Orientation of bromotrifluoromethane in 400 kV/cm and 50 GW/cm²

Treat bromotrifluoromethane (SMILES FC(F)(F)Br) as a rigid symmetric top with B = 2.061 GHz. A static field of 400 kV/cm acts on its dipole of 0.49 D, and a nonresonant laser of 50 GW/cm², polarized along that field, acts on its polarizability anisotropy of 1.8 Å³ (B3LYP/def2-SVPD). The coupling is 0.5034 GHz per D·kV/cm and 0.3163 GHz per Å³·GW/cm². In units of B, rounded, with constants dropped and nuclear spin ignored,

H = J² − 47.9 cos θ − 13.8 cos²θ,

where θ is the angle between axis and field. The angular momentum J has projection M = 0 on the field and K = 2 on the axis. Bound the lowest energy E in this sector, and its ⟨cos θ⟩. All claims are about this model, not about experiment.

Bounds, including derived ones and the tabulated min U and max U, are rounded outwards (lower ones down, upper ones up). Slacks come from the printed numbers.

Put c = cos θ and write the state's θ dependence as (1 − c²)f(c). Then H takes f to −(1 − c²)f″ + 6cf′ + (6 − 47.9c − 13.8c²)f. Dropping the derivatives gives E ≥ −55.70, from c = 1. The field-free state f = 1 has ⟨c⟩ = 0 and ⟨c²⟩ = 1/7, so E ≤ 4.03.

For f = exp(∫W dc) the local energy is

U = 6 − 47.9c − 13.8c² + 6cW − (1 − c²)(W′ + W²),

and Barta's inequalities put E between its least and greatest values on [−1, 1]. The least is concave in W, so finding a good polynomial W is a convex problem.

W = 5.06 gives U = −19.6036 − 17.54c + 11.8036c², with minimum −26.120 at c = 0.74.

W = 5.491 − 0.5236c gives U ≈ −23.62748 − 9.20382c + 12.41172c² − 5.75018c³ + 0.27416c⁴, with minima −25.8966 at c = 0.67 and −25.8956 at c = 1.

W = 5.68538 − 0.97046c + 0.2605c² gives U ≈ −25.353086 − 3.273852c + 7.82645c² − 8.445258c³ + 3.836015c⁴ − 0.50561c⁵ + 0.06786c⁶, with minima −25.86410 at c = 0.51 and −25.86410 at c = 0.83.

In the table, Ritz's upper bound uses a polynomial f of one degree more than W. Degree 25 gives E ≤ −25.86120562, which is 29.9 below the field-free state's energy. Slack is the distance from min U up to that bound, relative to 29.9. The moments are those of the dual optimum, an uncertified distribution on the lowest points of U.

degree of W | min U | slack | max U | Ritz | ⟨c⟩ | ⟨c²⟩ | time
0 | −26.12 | 0.87% | 10 | −12 | 0.746 | 0.557 | 40 ms
1 | −25.897 | 0.12% | 5 | −20.5 | 0.741 | 0.568 | 60 ms
2 | −25.8642 | 0.010% | −1 | −24.1 | 0.740 | 0.569 | 80 ms
3 | −25.86175 | 0.0018% | −5 | −25.43 | 0.740 | 0.569 | 100 ms
5 | −25.861223 | 5.8×10⁻⁵% | −11 | −25.8517 | 0.740 | 0.569 | 200 ms
7 | −25.86120655 | 3.1×10⁻⁶% | −15 | −25.861142 | 0.740 | 0.569 | 300 ms

The state of degree 25 has ⟨c⟩ = 0.740 and ⟨c²⟩ = 0.569. Altogether −25.86120655 ≤ E ≤ −25.86120562, or about −53.30 GHz for bromotrifluoromethane. Barta's lower bound is closer than Ritz's upper one in every row. The constant W = 47.9/6 would make U flat, and the bound exact, if the cos²θ coupling were W² ≈ 63.7 in place of 13.8.

E is concave in the coupling x = 47.9 of cos θ, with slope −⟨cos θ⟩. Lower bounds on either side (each from its own W), with the Ritz bound at x (rounded up), therefore enclose the slope. W of degree 0 gives E ≥ −18.77 at x = 37.9 and E ≥ −33.68 at 57.9, so (−18.77 + 25.86)/10 ≤ ⟨cos θ⟩ ≤ (−25.86 + 33.68)/10, or 0.709 ≤ ⟨cos θ⟩ ≤ 0.782. W of degree 1 gives E ≥ −18.61 at x = 37.9 and E ≥ −33.41 at 57.9, so (−18.61 + 25.86)/10 ≤ ⟨cos θ⟩ ≤ (−25.86 + 33.41)/10, or 0.725 ≤ ⟨cos θ⟩ ≤ 0.755. W of degree 7 gives E ≥ −25.8389955 at x = 47.87 and E ≥ −25.8834196 at 47.93, so (−25.8389955 + 25.8612056)/0.03 ≤ ⟨cos θ⟩ ≤ (−25.8612056 + 25.8834196)/0.03, or 0.74033 ≤ ⟨cos θ⟩ ≤ 0.74047. The mean dipole of bromotrifluoromethane along the field is between 0.362761 and 0.362831 D.

Gaps and ratios use the printed bounds unless stated. Intermediate decimals and uncertified values are each rounded from full precision. The final lower bound is the table's at degree 7.